Spectral gap of a quantum graph with 14 vertices and 21 wires

The wires are AB, BE, CE, CF, CK, DF, EH, FG, FI, GJ, IL, IM, JN, KL of length 1; AD, AF, BC, CL, DG, HJ, HK of length 3. The Hamiltonian is −d²/dx², with ψ continuous and outgoing slopes that add up to zero at each vertex, so λ₁ = 0. Bound the gap λ₂. How far does it fall when a wire is cut at its midpoint?

Bounds are rounded outwards (lower ones down, upper ones up). Percentages and ratios come from the printed bounds.

Cutting IM or JN disconnects the graph, so rearrangement compares it only with an interval of the same length 35 (Nicaise): λ₂ ≥ π²/1225 ≥ 0.00805.

From above, take ψ linear on each wire, with A = 0, B = −2, C = −3, D = 3, E = −2, F = 1, G = 5, H = −1, I = −2, J = 7, K = −4, L = −4, M = −2, N = 8.

wire | ℓ | ∫ψ′² | ∫ψ | ∫ψ²
AB | 1 | 4 | −1 | 4/3
AD | 3 | 3 | 9/2 | 9
AF | 3 | 1/3 | 3/2 | 1
BC | 3 | 1/3 | −15/2 | 19
BE | 1 | 0 | −2 | 4
CE | 1 | 1 | −5/2 | 19/3
CF | 1 | 16 | −1 | 7/3
CK | 1 | 1 | −7/2 | 37/3
CL | 3 | 1/3 | −21/2 | 37
DF | 1 | 4 | 2 | 13/3
DG | 3 | 4/3 | 12 | 49
EH | 1 | 1 | −3/2 | 7/3
FG | 1 | 16 | 3 | 31/3
FI | 1 | 9 | −1/2 | 1
GJ | 1 | 4 | 6 | 109/3
HJ | 3 | 64/3 | 9 | 43
HK | 3 | 3 | −15/2 | 21
IL | 1 | 4 | −3 | 28/3
IM | 1 | 0 | −2 | 4
JN | 1 | 1 | 15/2 | 169/3
KL | 1 | 0 | −4 | 16
all | 35 | 272/3 | −1 | 1036/3

With its mean removed, λ₂ ≤ (272/3)/(1036/3 − (−1)²/35) = 9520/36257 ≤ 0.2626.

On all such functions, ∫ψ′² − 0.24∫ψ² has the diagonal (1.107, 1.933, 2.947, 1.107, 2.76, 3.773, 1.933, 1.107, 2.76, 1.933, 1.933, 1.933, 0.92, 0.92) and the off-diagonals −1.04 for ℓ = 1 and −0.4533 for ℓ = 3. Of its pivots 1.11, 0.956, 2.73, 0.716, 0.303, −18.9, 2.45, 0.758, 2.62, 1.47, 1.35, 0.796, 0.402, 0.086, one is negative, so these functions' gap exceeds 0.24. The rest of a general ψ vanishes at the vertices, adds its energy without a cross term, and costs at least π²/9. By Cauchy–Schwarz, 1/λ₂ ≤ 1/0.24 + 9/π², so λ₂ ≥ 0.1969. Dividing the wires into equal elements, the same two arguments give:

length | nodes | lower | upper | width/upper | time
1 | 28 | 0.2331 | 0.2388 | 2.4% | 2 ms
1/2 | 63 | 0.2339 | 0.2354 | 0.64% | 4 ms
1/4 | 133 | 0.23412 | 0.23448 | 0.15% | 20 ms
1/8 | 273 | 0.234170 | 0.234258 | 0.038% | 80 ms

On a wire of length ℓ, a solution of energy k² is fixed by its end values, which allows an exact count. The number of levels below k² is Σ⌊kℓ/π⌋ plus the number of negative Gaussian pivots of the vertex matrix with diagonal Σ cot kℓ and off-diagonals −1/sin kℓ.

Here every kℓ is below π, so only the pivots count.

k | pivots, A to N | count
0.48392 | 2.14, 1.77, 5.37, 1.03, −1.48, 40.3, 4.32, 1.24, 5.30, 2.74, 2.09, 0.760, 0.735, 0.00014 | 1
0.48393 | 2.14, 1.77, 5.37, 1.03, −1.48, 40.3, 4.32, 1.24, 5.30, 2.74, 2.09, 0.759, 0.735, −3.4×10⁻⁵ | 2

The count alone gives 0.2341785 ≤ λ₂ ≤ 0.2341883, and its lower bound is 29 times the first one.

A cut only removes a constraint, so it cannot raise λ₂. The same count is repeated for each wire that lies on a loop.

cut | trial ψ at its vertices | new λ₂ ≥ | new λ₂ ≤ | change of midpoint
HJ | −1, 7 | 0.12656 | 0.12657 | −46%
CF | −3, 1 | 0.14998 | 0.14999 | −36%
FG | 1, 5 | 0.12734 | 0.12735 | −46%
AD | 0, 3 | 0.18681 | 0.18682 | −20%
FI | 1, −2 | 0.13390 | 0.13391 | −43%
HK | −1, −4 | 0.18920 | 0.18921 | −19%
AB | 0, −2 | 0.13319 | 0.13320 | −43%
DF | 3, 1 | 0.16077 | 0.16078 | −31%
DG | 3, 5 | 0.20150 | 0.20151 | −14%
GJ | 5, 7 | 0.086716 | 0.086718 | −63%
IL | −2, −4 | 0.17057 | 0.17058 | −27%
AF | 0, 1 | 0.20435 | 0.20436 | −13%
BC | −2, −3 | 0.22375 | 0.22376 | −4.5%
CE | −3, −2 | 0.21916 | 0.21917 | −6.4%
CK | −3, −4 | 0.20605 | 0.20606 | −12%
CL | −3, −4 | 0.22965 | 0.22966 | −1.9%
EH | −2, −1 | 0.14161 | 0.14162 | −40%
BE | −2, −2 | 0.17091 | 0.17092 | −27%
KL | −4, −4 | 0.22078 | 0.22079 | −5.7%

Among these, the largest fall is 63%, for GJ.